TM gap above band 3 of a hexagonal photonic crystal of round rods, with plane group p3

Light in the plane of an infinite crystal obeys −∇²E = (2πν)² εE, for the field perpendicular to the plane, where ν is 1 over the vacuum wavelength. The cell is spanned by two unit vectors 120° apart. With centres in fractional coordinates, ε = 9 in discs of radius 0.07 centred at (1/2, 0.45), (0.55, 0.05) and (0.95, 1/2); and ε = 1 elsewhere. Bound max ν₃(k) and min ν₄(k) over the Brillouin zone.

Bounds, including that on |k|, are rounded outwards (lower ones down, upper ones up). So are the percentages that bound gap/midgap, which come from the printed bounds on ν.

Wave vectors are listed in the reciprocal basis, so exp(2πi G·r) is periodic for integers G = (h, j), and |G|² = (4/3)[h² + hj + j²]. The discs fill f = 3×π×0.07²/(√3/2) ≈ 0.05333 of the cell. So ε has mean 1.427 and Fourier coefficients 8 × f F S, where F = 2J₁(x)/x at x = 2π|G| × radius, and S is the mean of exp(−2πi G·r) over the centres. These are the first few, with each entry calculated from unrounded values:

G | G² | x | F | S | coefficient
(1, 0) | 4/3 | 0.51 | 0.968 | −0.333 + 0.206i | −0.138 + 0.085i
(1, 1) | 4 | 0.88 | 0.906 | −0.270 + 0.196i | −0.104 + 0.076i
(2, 0) | 16/3 | 1.02 | 0.876 | 0.873 | 0.326
(1, 2) | 28/3 | 1.34 | 0.791 | −0.149 + 0.177i | −0.050 + 0.060i
(2, 1) | 28/3 | 1.34 | 0.791 | −0.391 − 0.569i | −0.132 − 0.192i
(3, 0) | 12 | 1.52 | 0.737 | −0.333 + 0.539i | −0.105 + 0.169i
(2, 2) | 16 | 1.76 | 0.660 | 0.642 + 0.075i | 0.181 + 0.021i

Write [g] for a function's matrix in the kept plane waves. Ritz's method, with [ε], gives upper bounds. By Cauchy–Schwarz, multiplication by a positive g is at least the operator that is [1/g]⁻¹ on those waves and 0 on the rest. Apply that to g = c − ε, with a constant c > 9. The omitted waves then decouple and see ε = c. So replacing [ε] by c − [1/g]⁻¹ gives lower bounds, so long as each omitted wave has |k + G|² ≥ cν².

Symmetry and time reversal leave 1/6 of the zone, a triangle with corners Γ = (0, 0), K′ = (2/3, −1/3) and K = (1/3, 1/3). There |k| ≤ 0.667, so c = (least omitted |G| − 0.667)²/1.01², rounded down, serves up to ν = 1.01. Where a coarse search puts the edges:

waves | next G² | c | ν₃ at Γ | ν₄ at M = (1/2, 0) | time
13 | 16/3 | 2.64 | ≤ 0.775, no lower bound | ≤ 0.893, no lower bound | 4 ms
43 | 52/3 | 11.9 | [0.635, 0.743] | [0.820, 0.871] | 12 ms
121 | 48 | 38.4 | [0.7185, 0.7275] | [0.8581, 0.8624] | 54 ms
349 | 388/3 | 112 | [0.7247, 0.7268] | [0.86081, 0.86165] | 0.9 s

With 349 waves, the symmetry points and corners have:

k | vacuum ν² | ν₃ | ν₄
Γ | 0, 4/3 (×6) | [0.724, 0.727] | [0.946, 0.948]
M = (1/2, 0) | 1/3 (×2), 1 (×2) | [0.701, 0.703] | [0.860, 0.862]
K′ | 4/9 (×3), 16/9 (×3) | [0.591, 0.593] | [0.880, 0.883]

The quadratic form is convex in k. So on a triangle, the top Ritz value in the centre's three lowest states is greatest at a corner, and bounds ν₃ from above. Five triangles give ν₃ ≤ 0.7722:

corners | its ν there
Γ, (1/3, −1/6), (1/6, 1/6) | 0.7653, 0.7288, 0.7288
(1/6, 1/6), (1/3, −1/6), (1/3, 1/12) | 0.7138, 0.7429, 0.7030
(1/6, 1/6), (1/3, 1/12), K | 0.7052, 0.7073, 0.6041
(1/3, −1/6), (1/2, 0), K | 0.7722, 0.7101, 0.6678
(1/3, −1/6), K′, (1/2, 0) | 0.7098, 0.6050, 0.7418

For ν₄, take the lower-bound form, replace it by its tangent in k at the centre, and add a large penalty, of rank three, on its own three lowest states there. The least eigenvalue is then at most ν₄², and concave in k, so it's least at a corner. Five triangles give ν₄ ≥ 0.7994:

corners | its ν there
Γ, (1/3, −1/6), (1/6, 1/6) | 0.9251, 0.8590, 0.8597
(1/6, 1/6), (1/3, −1/6), (1/3, 1/12) | 0.8733, 0.8515, 0.8623
(1/6, 1/6), (1/3, 1/12), K | 0.8780, 0.8625, 0.8572
(1/3, −1/6), (1/2, 0), K | 0.8112, 0.8499, 0.7994
(1/3, −1/6), K′, (1/2, 0) | 0.8700, 0.8576, 0.8219

Now bisect the worst cell repeatedly, each half keeping its parent's bound if that is better.

triangles | max ν₃ ≤ | min ν₄ ≥ | gap/midgap ≥ | time
1 + 1 | 0.8444 | 0.7185 | not proved | 0.4 s
5 + 5 | 0.7722 | 0.7994 | 3.4% | 2.5 s
20 + 20 | 0.7314 | 0.8524 | 15.2% | 10 s
80 + 80 | 0.7268 | 0.8607 | 16.8% | 33 s

So 0.7268 < ν < 0.8607 has no TM mode. Conversely ν₃ ≥ 0.7247 at Γ and ν₄ ≤ 0.86165 at M = (1/2, 0), which encloses both edges and limits the ratio to 17.3%. Before rounding, the cutoff's uncertainty in those two levels makes up nearly all of the enclosures' combined width. Those two Ritz states hold 77% and 27% of their electric energy where ε = 9.

TE modes fill this gap: band 2 runs from below 0.562 at M = (1/2, 0) to above 1.009 at Γ.

With 151 waves and other sizes:

radius | max ν₃ | min ν₄
0.055 | [0.807, 0.824] | [0.894, 0.902]
0.065 | [0.744, 0.756] | [0.868, 0.874]
0.075 | [0.690, 0.701] | [0.846, 0.852]
0.085 | [0.646, 0.657] | [0.827, 0.832]

Raising ε anywhere lowers every frequency, so 0.824 < ν < 0.827 stays free of TM modes even if each radius errs independently by up to 0.015.